Handy–Bessis bounds for a superconducting island with Josephson energy −12 cos φ + 0.2 cos 2φ + 0.6 sin 2φ + cos 3φ

A superconducting island has H = 4n² + V in units of its charging energy e²/2C, with V = −12 cos φ + 0.2 cos 2φ + 0.6 sin 2φ + cos 3φ. The phase φ has period 2π, and n = −i d/dφ counts Cooper pairs, with no cut-off. V has a local minimum of −11.0 at φ ≈ −0.303; a local maximum of 11.4 at φ ≈ −2.90. Bound the lowest level, E₀.

Bounds, including derived ones, are rounded outwards (lower ones down, upper ones up). Widths come from the printed numbers.

The lowest state has no node, so cₜ = ∫ψ cos tφ dφ and sₜ = ∫ψ sin tφ dφ are the moments of a positive measure. For a test function h, (H − E)h = R with
  R = −4h″ + (−12 cos φ + 0.2 cos 2φ + 0.6 sin 2φ + cos 3φ − E)h.
At E = E₀, ∫Rψ dφ = 0. Taking h = cos tφ and sin tφ gives
  0.5cₜ₊₃ + 0.1cₜ₊₂ − 6cₜ₊₁ + [4t² − E]cₜ − 6cₜ₋₁ + 0.1cₜ₋₂ + 0.5cₜ₋₃ + 0.3sₜ₊₂ − 0.3sₜ₋₂ = 0
  −0.3cₜ₊₂ + 0.3cₜ₋₂ + 0.5sₜ₊₃ + 0.1sₜ₊₂ − 6sₜ₊₁ + [4t² − E]sₜ − 6sₜ₋₁ + 0.1sₜ₋₂ + 0.5sₜ₋₃ = 0
With c₀ = 1, in terms of E, c₁, s₁, c₂, s₂ and s₃,
  c₃ = E + 12c₁ − 0.2c₂ − 0.6s₂
  s₄ = 0.6E + 6.6c₁ − 7.8s₁ + 2Es₁ − 0.12c₂ + 12.64s₂ − 0.2s₃
  c₄ = 12 − 0.2E − 10.6c₁ + 2Ec₁ − 0.6s₁ + 11.04c₂ + 0.12s₂ − 0.6s₃
  s₅ = 6.6 − 0.24E − 7.68c₁ + 1.2Ec₁ + 14.2s₁ − 0.4Es₁ + 6.648c₂ − 34.456s₂ + 2Es₂ + 11.68s₃
  c₅ = −2.6 + 11.68E + 153.16c₁ − 0.4Ec₁ + 4.8s₁ − 1.2Es₁ − 36.536c₂ + 2Ec₂ − 14.808s₂ + 0.24s₃

Their Toeplitz matrix must be positive. Where that fails, some h has R > 0, which the integral above forbids at E₀. At E = −9.4,
  h = 1.3 + cos φ
  h″ = −cos φ
  R = 6.22 − 2.1 cos φ + 0.3 sin φ − 5.24 cos 2φ + 0.78 sin 2φ + 1.4 cos 3φ + 0.3 sin 3φ + 0.5 cos 4φ
R is positive, with minimum 0.16 at φ ≈ −0.354. As h > 0 too, the local energy E + R/h exceeds E, and E₀ > −9.4 (Barta).
At E = −7.6,
  h = 8100 + 9000 cos φ − 500 sin φ + 2000 cos 2φ − 400 sin 2φ + cos 3φ − 100 sin 3φ
  h″ = −9000 cos φ + 500 sin φ − 8000 cos 2φ + 1600 sin 2φ − 9 cos 3φ + 900 sin 3φ
  R = 7640.5 − 3079.9 cos φ − 460.3 sin φ − 686 cos 2φ − 730 sin 2φ − 2806.4 cos 3φ + 690 sin 3φ + 4814 cos 4φ + 910 sin 4φ + 1030.1 cos 5φ − 209.7 sin 5φ + 0.5 cos 6φ − 50 sin 6φ
R is positive, with minimum 580 at φ ≈ −0.597. Also h > 0, so E₀ > −7.6.
At E = −6.7,
  h = −610 − 850 cos φ − 200 cos 2φ + 30 sin 2φ − cos 3φ
  h″ = 850 cos φ + 800 cos 2φ − 120 sin 2φ + 9 cos 3φ
  R = 1001.5 − 760.1 cos φ − 449.7 sin φ + 19 cos 2φ + 315 sin 2φ + 462.3 cos 3φ − 435 sin 3φ − 448 cos 4φ − 57 sin 4φ − 100.1 cos 5φ + 14.7 sin 5φ − 0.5 cos 6φ
R is positive, with minimum 48 at φ ≈ 0.199. Here h changes sign at φ ≈ −2.27 and 2.62. Kept only where h < 0, so that hR < 0, the test function is a trial state of energy below E, so E₀ < −6.7.
The table has the best bounds found as more moments are used, each with an exactly checked h. Diagonalization guides the search for E. The interval's width is relative to the first excitation energy, E₁ − E₀ ≈ 8.11.

moments up to | matrix size | E₀ | width | seconds
harmonic 4 | 5 | [−9.2, −0.1] | 1.1 | 0.04
harmonic 6 | 7 | [−7.47, −6.86] | 0.075 | 0.05
harmonic 8 | 9 | [−7.194, −7.183] | 0.0014 | 0.08
harmonic 10 | 11 | [−7.18890, −7.18816] | 9.1×10⁻⁵ | 0.09
harmonic 12 | 13 | [−7.1885352, −7.1885264] | 1.1×10⁻⁶ | 0.1
harmonic 14 | 15 | [−7.18853087, −7.18853077] | 1.2×10⁻⁸ | 0.2

E₀ is concave in the coefficient of sin 2φ in V, with slope ⟨sin 2φ⟩. The same method gives E₀ ≥ −7.1799146 at 0.4 and E₀ ≥ −7.200571 at 0.8. The chords to E₀ ≤ −7.18853077 at 0.6 put ⟨sin 2φ⟩ in [−0.061, −0.043], and diagonalization gives −0.052.

Let E* be the lowest level for V = −6 cos φ + 0.2 cos 2φ + 0.6 sin 2φ + cos 3φ. With test functions h,
  R = −4h″ + (−6 cos φ + 0.2 cos 2φ + 0.6 sin 2φ + cos 3φ − E)h
  0.5cₜ₊₃ + 0.1cₜ₊₂ − 3cₜ₊₁ + [4t² − E]cₜ − 3cₜ₋₁ + 0.1cₜ₋₂ + 0.5cₜ₋₃ + 0.3sₜ₊₂ − 0.3sₜ₋₂ = 0
  −0.3cₜ₊₂ + 0.3cₜ₋₂ + 0.5sₜ₊₃ + 0.1sₜ₊₂ − 3sₜ₊₁ + [4t² − E]sₜ − 3sₜ₋₁ + 0.1sₜ₋₂ + 0.5sₜ₋₃ = 0
  c₃ = E + 6c₁ − 0.2c₂ − 0.6s₂
  s₄ = 0.6E + 3c₁ − 7.8s₁ + 2Es₁ − 0.12c₂ + 6.64s₂ − 0.2s₃
  c₄ = 6 − 0.2E − 9.4c₁ + 2Ec₁ − 0.6s₁ + 5.04c₂ + 0.12s₂ − 0.6s₃
At E = −3.2,
  h = 37 + 30 cos φ − 3.5 sin φ + 4 cos 2φ − 2 sin 2φ − cos 3φ
  h″ = −30 cos φ + 3.5 sin φ − 16 cos 2φ + 8 sin 2φ + 9 cos 3φ
  R = 27.7 − 14.15 cos φ − 8.55 sin φ + 12.2 cos 2φ − 3.95 sin 2φ − 10.15 cos 3φ + 14.65 sin 3φ + 19 cos 4φ − 0.75 sin 4φ + 1.9 cos 5φ − 1.3 sin 5φ − 0.5 cos 6φ
R is positive, with minimum 1.1 at φ ≈ −0.679. Also h > 0, so E* > −3.2.
At E = −2.2,
  h = −60 − 60 cos φ − 7 cos 2φ + 3 sin 2φ + cos 3φ
  h″ = 60 cos φ + 28 cos 2φ − 12 sin 2φ − 9 cos 3φ
  R = 48.7 − 0.4 cos φ − 28.8 sin φ + 7.6 cos 2φ + 18.6 sin 2φ − 6.8 cos 3φ − 27 sin 3φ − 34.6 cos 4φ − 1.8 sin 4φ − 3.4 cos 5φ + 1.8 sin 5φ + 0.5 cos 6φ
R is positive, with minimum 2.6 at φ ≈ 1.72. Here h < 0, so the local energy E + R/h is below E, and E* < −2.2.
Moments up to harmonic 14 put E* in [−2.76612676, −2.76612666], and E* − E₀ in [4.42240401, 4.42240421].